Matching powers in a factorization for a three-term power-law potential in three dimensions

(a) A particle in three dimensions has H = −∇² + V with V = r²/4 − r + 11/(4r) (ħ²/2m = 1). E₀ is its lowest energy. Choose the factorization so as to cancel as much of V as possible. Does it give E₀ exactly?
(b) As in (a), with V = r² − 2r + 11/(4r).
(c) As in (a), with V = 9r²/4 − 3r + 11/(4r).

Bounds are rounded outwards (lower ones down, upper ones up). Gaps and percentages come from the rounded numbers as printed.

(a) The ground state has no node, so work among radial states. Here ∇²ψ = ψ″ + 2ψ′/r, with weight r².

For real W(r), integrating ‖ψ′ + Wψ‖² by parts gives H = A†A + U, with A = d/dr + W and U = V + div W − W², where div W = W′ + 2W/r (it is enough to treat ψ that vanish near r = 0). As A†A ≥ 0, E₀ ≥ inf U, and a number lies under U if the difference can be written with no negative term. Take W = ar + b, and cancel the coefficients in U of
  r²: 1/4 − a² = 0, take a = 1/2
  r: −2ab − 1 = −b − 1 = 0, so b = −1

With W = r/2 − 1,
  div W = 3/2 − 2/r and W² = r²/4 − r + 1
  U = 1/2 + 3/(4r)
  r(U − 1/2) = 3/4 ≥ 0
so E₀ ≥ 1/2 = 0.5, though not with equality, as U isn't constant.

It pays to cancel less. For W = r/2 − 11/10,
  div W = 3/2 − 11/(5r) and W² = r²/4 − 11r/10 + 121/100
  U = r/10 + 29/100 + 11/(20r)
  r(U − 3/4) = r²/10 − 23r/50 + 11/20 = (1/10)(r − 23/10)² + 21/1000 ≥ 0
so E₀ ≥ 3/4 = 0.75.

Upper bound. The mean energy of any trial state is at least E₀. Take ψ = φ = r^(9/2) e^(−2r), so that ψ′/φ = 9/(2r) − 2. Averaging over the normalized φ², ⟨rⁿ⁺¹⟩/⟨rⁿ⟩ = (n + 12)/4, so ⟨1/r²⟩ = 8/55, ⟨1/r⟩ = 4/11, ⟨r⟩ = 3 and ⟨r²⟩ = 39/4. Then
  kinetic = ⟨4 − 18/r + 81/(4r²)⟩ = 4 − 72/11 + 162/55 = 2/5
  potential = ⟨r²/4 − r + 11/(4r)⟩ = 39/16 − 3 + 1 = 7/16
and E₀ ≤ 2/5 + 7/16 = 67/80 < 0.838.

So 0.750 ≤ E₀ ≤ 0.838, a gap of 13% of the zero-point energy (0.652). Numerically (uncertified) E₀ ≈ 0.7926. On the same scale the lower bounds 0.500 and 0.750 miss it by 45% and 6.5%, and the upper by 7.0%.

(b) Take W = ar + b, and cancel the coefficients in U of
  r²: 1 − a² = 0, take a = 1
  r: −2ab − 2 = −2b − 2 = 0, so b = −1

With W = r − 1,
  div W = 3 − 2/r and W² = r² − 2r + 1
  U = 2 + 3/(4r)
  r(U − 2) = 3/4 ≥ 0
so E₀ ≥ 2, though not with equality, as U isn't constant.

It pays to cancel less. For W = r − 9/8,
  div W = 3 − 9/(4r) and W² = r² − 9r/4 + 81/64
  U = r/4 + 111/64 + 1/(2r)
  r(U − 39/16) = r²/4 − 45r/64 + 1/2 = (1/4)(r − 45/32)² + 23/4096 ≥ 0
so E₀ ≥ 39/16 > 2.437.

Upper bound. The state ψ = e^(−a²r²/2) has ⟨rⁿ⁺²⟩/⟨rⁿ⟩ = (n + 3)/(2a²) and ⟨r⟩ = 2/(√π·a), and kinetic energy 3a²/2. So ⟨H⟩ = 3a²/2 + 3/(2a²) − 4/(√π·a) + 11a/(2√π), which has a minimum near a = 0.665, and a = 2/3 gives E₀ ≤ 2/3 + 27/8 − 6/√π + 11/(3√π) = 97/24 − 7/(3√π) < 2.726.

A more flexible state does better. Take ψ = (1 − r/6)φ with φ = r^(5/2) e^(−2r), so that ψ′/φ = r/3 − 31/12 + 5/(2r). Averaging over the normalized φ², ⟨rⁿ⁺¹⟩/⟨rⁿ⟩ = (n + 8)/4, so ⟨1/r²⟩ = 8/21, ⟨1/r⟩ = 4/7, ⟨r⟩ = 2, ⟨r²⟩ = 9/2, ⟨r³⟩ = 45/4 and ⟨r⁴⟩ = 495/16. Then
  norm = ⟨r²/36 − r/3 + 1⟩ = 1/8 − 2/3 + 1 = 11/24
  kinetic = ⟨r²/9 − 31r/18 + 1201/144 − 155/(12r) + 25/(4r²)⟩ = 1/2 − 31/9 + 1201/144 − 155/21 + 50/21 = 19/48
  potential = ⟨r⁴/36 − 7r³/18 + 5r²/3 − 277r/144 − 11/12 + 11/(4r)⟩ = 55/64 − 35/8 + 15/2 − 277/72 − 11/12 + 11/7 = 3193/4032
and E₀ ≤ (19/48 + 3193/4032)/(11/24) = 4789/1848 < 2.592.

So 2.437 ≤ E₀ ≤ 2.592, a gap of 11% of the zero-point energy (1.43). Numerically (uncertified) E₀ ≈ 2.5020. On the same scale the lower bounds 2.000 and 2.437 miss it by 35% and 4.5%, and the upper bounds 2.726 and 2.592 by 16% and 6.3%.

(c) Take W = ar + b, and cancel the coefficients in U of
  r²: 9/4 − a² = 0, take a = 3/2
  r: −2ab − 3 = −3b − 3 = 0, so b = −1

With W = 3r/2 − 1,
  div W = 9/2 − 2/r and W² = 9r²/4 − 3r + 1
  U = 7/2 + 3/(4r)
  r(U − 7/2) = 3/4 ≥ 0
so E₀ ≥ 7/2 = 3.5, though not with equality, as U isn't constant.

It pays to cancel less. For W = 3r/2 − 9/8,
  div W = 9/2 − 9/(4r) and W² = 9r²/4 − 27r/8 + 81/64
  U = 3r/8 + 207/64 + 1/(2r)
  r(U − 261/64) = 3r²/8 − 27r/32 + 1/2 = (3/8)(r − 9/8)² + 13/512 ≥ 0
so E₀ ≥ 261/64 > 4.07.

Upper bound. The state ψ = e^(−a²r²/2) has ⟨rⁿ⁺²⟩/⟨rⁿ⟩ = (n + 3)/(2a²) and ⟨r⟩ = 2/(√π·a), and kinetic energy 3a²/2. So ⟨H⟩ = 3a²/2 + 27/(8a²) − 6/(√π·a) + 11a/(2√π), which has a minimum near a = 0.872, and a = 4/5 gives E₀ ≤ 24/25 + 675/128 − 15/(2√π) + 22/(5√π) < 4.49.

So 4.07 ≤ E₀ ≤ 4.49, a gap of 19% of the zero-point energy (2.26). Numerically (uncertified) E₀ ≈ 4.174. On the same scale the lower bounds 3.50 and 4.07 miss it by 30% and 4.6%, and the upper by 14%.